Low levels of a potential that changes its power, bounded by tangent power laws

In the continuum in three dimensions, H = −∇² + V(r) (ħ = 1, mass ½), with V(r) = 0.5r³/(1 + r). A level (n,ℓ) has n radial nodes and angular momentum ℓ. Bound (0,0), (0,1), (0,2), (1,1), (2,0), (1,2), (2,1), (1,3) and (3,0), with errors relative to each level's kinetic energy.

Bounds are rounded outwards (lower ones down, upper ones up). Errors and gaps come from the printed numbers.

Here V′ = 0.5r²(3 + 2r)/(1 + r)² is positive, and V″ = r(3 + 3r + r²)/(1 + r)³. If V is a convex function of h(r), each tangent c + a h lies below V and bounds every level from below, by min–max. Concavity gives upper bounds. Any contact radius t is valid. The tables round the best t, and give the tangent's a and c, the level in the potential a h, and the bound that results. Errors are measured from the middle of the node count's intervals, in the last table.

For h = r², rV″ − V′ = 0.5r²(3 + r)/(1 + r)³ is positive, so V is convex in h. Then a = 0.25t(3 + 2t)/(1 + t)² and c = −0.25t³/(1 + t)². The oscillator gives E ≥ c + M√a, with M = 4n + 2ℓ + 3. This is best where t³V′ = 0.5t⁵(3 + 2t)/(1 + t)² equals 0.5M².
level | M | t | a | c | level of a h | lower | error
(0,0) | 3 | 1.58 | 0.36554 | −0.1481 | 1.8138 | 1.665 | 4.2%
(0,1) | 5 | 2 | 0.388889 | −0.2222 | 3.1180 | 2.895 | 2.2%
(0,2) | 7 | 2.3 | 0.401286 | −0.27932 | 4.43430 | 4.154 | 1.5%
(1,1) | 9 | 2.6 | 0.41127 | −0.3390 | 5.7717 | 5.432 | 2.7%
(2,0) | 11 | 2.9 | 0.41946 | −0.401 | 7.124 | 6.72 | 3.1%
(1,2) | 11 | 2.9 | 0.41946 | −0.4009 | 7.1242 | 6.723 | 2.1%
(2,1) | 13 | 3.2 | 0.4263 | −0.464 | 8.488 | 8.02 | 2.6%
(1,3) | 13 | 3.2 | 0.426304 | −0.4644 | 8.4880 | 8.023 | 1.7%
(3,0) | 15 | 3.4 | 0.43027 | −0.508 | 9.839 | 9.33 | 2.7%

For h = r³, rV″ − 2V′ = −r³(2 + r)/(1 + r)³ is negative, so V is concave in h. Then a = (3 + 2t)/(6(1 + t)²) and c = t⁴/(6(1 + t)²). By scaling, E ≤ c + ε a^(2/5), where ε is a node-count bound for −∇² + r³.
level | ε | t | a | c | level of a h | upper | error
(0,0) | 3.4506 | 1.62 | 0.15151 | 0.1672 | 1.6221 | 1.790 | 9.4%
(0,1) | 6.1919 | 2 | 0.12963 | 0.296 | 2.735 | 3.04 | 7.0%
(0,2) | 9.1491 | 2.4 | 0.11246 | 0.478 | 3.817 | 4.30 | 5.1%
(1,1) | 12.759 | 2.7 | 0.10226 | 0.647 | 5.125 | 5.78 | 9.2%
(2,0) | 16.37 | 3 | 0.09375 | 0.844 | 6.351 | 7.20 | 10%
(1,2) | 16.098 | 3 | 0.09375 | 0.844 | 6.245 | 7.09 | 8.1%
(2,1) | 19.918 | 3.2 | 0.08881 | 0.991 | 7.562 | 8.56 | 10%
(1,3) | 19.536 | 3.2 | 0.08881 | 0.991 | 7.417 | 8.41 | 7.4%
(3,0) | 23.746 | 3.5 | 0.082305 | 1.2351 | 8.7450 | 9.99 | 11%

A validated node count gives the true levels. They are shown with the gap between the best bounds above, the uncertified kinetic energy and mean radius, and the local power 1 + rV″/V′ there:
level | E between | envelope gap | ⟨T⟩ | ⟨r⟩ | power
(0,0) | 1.7038 and 1.7039 | 14% | 0.920 | 1.44 | 2.31
(0,1) | 2.9301 and 2.9302 | 9.2% | 1.57 | 1.90 | 2.25
(0,2) | 4.1864 and 4.1865 | 6.5% | 2.23 | 2.26 | 2.21
(1,1) | 5.5108 and 5.5109 | 12% | 2.92 | 2.43 | 2.20
(2,0) | 6.8299 and 6.8300 | 13% | 3.60 | 2.61 | 2.19
(1,2) | 6.7986 and 6.7987 | 10% | 3.59 | 2.71 | 2.18
(2,1) | 8.1323 and 8.1324 | 13% | 4.27 | 2.87 | 2.17
(1,3) | 8.0958 and 8.0959 | 9.1% | 4.26 | 2.97 | 2.17
(3,0) | 9.462 and 9.463 | 13% | 4.96 | 3.03 | 2.17

Of the eight steps between these levels in order of energy, the envelopes prove (0,0) < (0,1), (0,1) < (0,2), (0,2) < (1,1), (1,1) < (1,2), (2,0) < (1,3) and (2,1) < (3,0). Convexity in r² itself (Baumgartner–Grosse–Martin) puts (2,0) above (1,2) and (2,1) above (1,3), in fact by 0.031 and 0.037.